Proving the ground-state spin of a seven-site cluster with 11 bonds as the repulsion varies

The seven sites have one orbital each, and the 11 bonds are 1–2–…–7, 1–4, 1–5, 2–6, 3–5 and 5–7. The Hamiltonian is H = −t Σ hᵢⱼ + U Σ nᵢ↑nᵢ↓, where hᵢⱼ = Σσ (c†ᵢσ cⱼσ + h.c.) hops along a bond. Here t = 1, so energies are in units of t.

E(S) is the finite model's lowest energy with four electrons and total spin S. Which spin is lowest at each point of 4 ≤ U ≤ 16?

Lower bounds are rounded down, intervals where the spin is proved are rounded inwards, and those that contain a crossing outwards. Percentages come from the printed intervals.

The one-electron levels are −3.305, −1.160, −0.540, 0, 1.125, 1.369 and 2.510, so four free electrons close a shell below a gap of 0.620. Values on a grid prove nothing in between, but each E is a minimum of functions linear in U, and so is concave. It therefore lies above the chord through any two lower bounds, between their points, and below the straight line ⟨H(U)⟩ of any one trial state, whose slope is that state's number of doubly occupied sites. The lower bounds below come from verified Cholesky factorizations (the numbers of multiplets are 196 for S = 0 and 210 for S = 1; 0.1 s in all), and the lines from the lowest state at each point, rounded upwards.

U | E(0) ≥ | line above E(0) | E(1) ≥ | line above E(1) | other spins ≥
4 | −7.2921 | −8.265 + 0.2433U | −7.1579 | −7.909 + 0.1878U | −5.0045
6 | −6.8969 | −7.8556 + 0.1599U | −6.8459 | −7.619 + 0.1289U | −5.0045
8 | −6.6301 | −7.5189 + 0.1112U | −6.6280 | −7.3624 + 0.0919U | −5.0045
9 | −6.5276 | −7.3768 + 0.0944U | −6.5430 | −7.2502 + 0.0786U | −5.0045
12 | −6.2992 | −7.0349 + 0.0614U | −6.3513 | −6.9731 + 0.0519U | −5.0045
16 | −6.1052 | −6.7183 + 0.0384U | −6.1864 | −6.7097 + 0.0328U | −5.0045

The lines above E(1) from U = 12 and 16 meet at U ≈ 13.7906, at a height of −6.2574. The nearest rival chord, under E(0), is at −6.2124 there and clears both ends too, so S = 1 on that whole interval. Between U = 8 and 9, the chord under E(1) minus the line −7.5189 + 0.1112U above E(0) goes from 0.0013 to −0.0249, which gives S = 0 from 8 up to 8.04. Between U = 9 and 8, the chord under E(0) minus the line −7.2502 + 0.0786U above E(1) goes from 0.0152 to −0.0087, which gives S = 1 from 9 down to 8.365. The points were chosen one at a time, each near the middle of a long stretch that was still open. Using every interval's chords and the lines from its two ends, they decide this much:

point added | proved | share of the range left open
4 and 16 | S = 0 on (4, 4.82); S = 1 on (14.8, 16) | 83%
8 | S = 0 on (4, 5.2) and (7.94, 8.02); S = 1 on (13.58, 16) | 69%
12 | S = 0 on (4, 5.2) and (7.94, 8.03); S = 1 on (10.35, 16) | 42%
6 | S = 0 on (4, 8.03); S = 1 on (10.35, 16) | 19%
9 | S = 0 on (4, 8.04); S = 1 on (8.28, 16) | 2.0%

The singlet and the triplet cross somewhere in 8.04 ≤ U ≤ 8.28. At U = 8 their lines' slopes are 0.1112 and 0.0919, so raising U favours the triplet.